Casimir bounds for spins 2 on a pentagonal antiprism

All 10 sites have spin s = 2. H = Σ J Sᵢ·Sⱼ over 20 bonds:
J = 4 on 1–2, 1–5, 2–3, 3–4, 4–5, 6–7, 6–10, 7–8, 8–9, 9–10
J = −1 on 1–6, 1–7, 2–7, 2–8, 3–8, 3–9, 4–9, 4–10, 5–6, 5–10
Bound E₀, the lowest of its 9,765,625 energies, by splitting H into solvable pieces.

Bounds are rounded outwards (lower ones down, upper ones up). Gaps, the slack and its shares come from the printed numbers.

If H is a sum of pieces, E₀ is at least the sum of their lowest eigenvalues. S(A) sums the spins on the sites A, so S(A)² = Σ s(s+1) + 2Σ Sᵢ·Sⱼ. Two such spins of sizes a and b, coupled to c (written a ⊗ b → c), have S(A)·S(B) = [c(c+1) − a(a+1) − b(b+1)]/2. Images are under the 20 symmetries generated by (2 5)(3 4)(6 7)(8 10), (1 2 3 4 5)(6 7 8 9 10) and (1 6 5 10 4 9 3 8 2 7).

Minimizing each bond, E₀ ≥ −10×4×2×(2 + 1) − 10×2×2 = −280. That would need S₁·S(2,5) = −2×6 = −12, below its minimum −10.

A star is a site with some of its neighbours. A linear program shares the couplings among stars:
  2 S₁·S(2,5) ≥ −2×2×(4 + 1) = −20 [10 images]
  −S₁·S₆ ≥ −2×2 = −4; likewise S₁·S₇, S₂·S₇, S₂·S₈, S₃·S₈, S₃·S₉, S₄·S₉, S₄·S₁₀, S₅·S₆ and S₅·S₁₀
Pairs in several pieces get their full J: 2×2 = 4 on 1–2 (and pairs equivalent by symmetry). So E₀ ≥ −10×20 − 10×4 = −240. Triangles such as S(1,2,7)² gain nothing. Bicliques such as S(1,6)·S(5,7) gain nothing.

S(A)², S(B)² and S(A)·S(B) commute, so mixed pieces are solvable too, bonded or not:
  −0.52 S(1…5)·S(6…10) + 0.365 S(1…5)² + 0.365 S(6…10)² is least at 0 ⊗ 0 → 0: −0.52×0 + 0.365×0 + 0.365×0 = 0
  −0.39 S(1,9)·S(3,4,6,7) + 0.04 S(1,9)² + 0.26 S(3,4,6,7)² is least at 4 ⊗ 3 → 7: −0.39×12 + 0.04×20 + 0.26×12 = −0.76 [5 images]
  −0.3 S₁·S(3,4,9) + 0.075 S(3,4,9)² is least at 2 ⊗ 4 → 6: −0.3×8 + 0.075×20 = −0.9 [10 images]
  1.3 S₁·S(2,5) + 0.325 S(2,5)² is least at 2 ⊗ 4 → 2: 1.3×(−10) + 0.325×20 = −6.5 [10 images]
Pairs in several pieces get their full J: 2×1.3 + 0.73 + 0.52 + 0.15 = 4 on 1–2; 0.73 + 0.65 − 2×0.3 − 2×0.39 = 0 on 1–3; 2×0.15 − 2×0.39 − 0.52 = −1 on 1–6; 0.52 − 0.52 = 0 on 1–8; 2×0.52 + 0.08 − 2×0.3 − 0.52 = 0 on 1–9 (and pairs equivalent by symmetry). Subtract the squares' s(s+1) terms, 18×6 = 108. So E₀ ≥ −5×0.76 − 10×0.9 − 10×6.5 − 108 = −185.8.

Any state's mean energy bounds E₀ from above. A collinear state with 2, 5, 6, 8 down frustrates 1–6, 2–7, 3–4, 3–8, 5–10, 9–10 and gives −8×16 − 6×4 + 4×4 + 2×16 = −104. In a coupled state Sᵢ acts as gᵢS(A) (projection theorem), with g = 1 at first. Joining A to B adds the energy K times the product S(A)·S(B), where K = Σ J gᵢgⱼ over the bonds between them:
  Align S(3,5) to 4: g = 1/2.
  Align S(6,8) to 4: g = 1/2.
  S₉ with S₁₀, 2 ⊗ 2 → 1: product (2 − 6 − 6)/2 = −5, K = 4, energy −20; g scales by 1/2 and 1/2.
  S₁ with S₂, 2 ⊗ 2 → 2: product (6 − 6 − 6)/2 = −3, K = 4, energy −12; g scales by 1/2 and 1/2.
  S₇ with S(9,10), 2 ⊗ 1 → 3: product (12 − 6 − 2)/2 = 2, K = 0, energy 0; g scales by (6 + 2)/12 = 2/3 and 1/3.
  S(1,2) with S₄, 2 ⊗ 2 → 4: product (20 − 6 − 6)/2 = 4, K = 0, energy 0; g scales by 1/2 and 1/2.
  S(6,8) with S(7,9,10), 4 ⊗ 3 → 1: product (2 − 20 − 12)/2 = −15, K = 2×4×(1/2)×(2/3) + 2×4×(1/6)×(1/2) = 10/3, energy −50; g scales by (20 − 15)/2 = 5/2 and −3/2.
  S(3,5) with S(6…10), 4 ⊗ 1 → 5: product (30 − 20 − 2)/2 = 4, K = −2×1×(1/2)×(5/4) − 2×1×(−1/4)×(1/2) = −1, energy −4; g scales by (20 + 4)/30 = 4/5 and 1/5.
  S(1,2,4) with S(3,5…10), 4 ⊗ 5 → 1: product (2 − 20 − 30)/2 = −24, K = 2×4×(1/4)×(2/5) − 2×1×(1/4)×(1/4) − 2×1×(−1/5)×(1/4) + 2×4×(2/5)×(1/2) − 2×1×(−1/20)×(1/2) = 2.425, energy −58.2.
So E₀ ≤ −20 − 12 − 50 − 4 − 58.2 = −144.2, with S = 1.

method | certified E₀ | relative gap to −173.95
20 bonds | ≥ −280.00 | 61%
+ 110 stars | ≥ −240.00 | 38%
+ 10 triangles | ≥ −240.00 | 38%
+ 10 bicliques | ≥ −240.00 | 38%
26 pieces as above | ≥ −185.80 | 6.8%
best mixed pieces found (<0.1 s) | ≥ −185.77 | 6.8%
SDP, ⟨O†O⟩ ≥ 0 for O linear in the spins (5 moments, <0.1 s) | ≥ −212.71 | 22%
SDP, O quadratic (76 moments, 0.1 s) | ≥ −176.35 | 1.4%
collinear | ≤ −104.00 | 40%
coupled | ≤ −144.20 | 17%
matrix-product state (80 multiplets kept, S = 0, 2 s) | ≤ −173.95 | 0

Uncertified ⟨Sᵢ·Sⱼ⟩, averaged over images, in the matrix-product state (coupled state in brackets): −4.14 (−3.49) on 1–2, 0.82 (0.46) on 1–6. The last split's slack, −173.95 + 185.8 = 11.85, divides among its pieces by how far their means in that state (from unrounded correlations) exceed their minima:
piece | mean | minimum | share with images
1.3 S₁·S(2,5) + 0.325 S(2,5)² | −6.073 | −6.5 | 36%
−0.3 S₁·S(3,4,9) + 0.075 S(3,4,9)² | −0.56 | −0.9 | 29%
−0.39 S(1,9)·S(3,4,6,7) + 0.04 S(1,9)² + 0.26 S(3,4,6,7)² | −0.14 | −0.76 | 26%
−0.52 S(1…5)·S(6…10) + 0.365 S(1…5)² + 0.365 S(6…10)² | 1.06 | 0 | 9%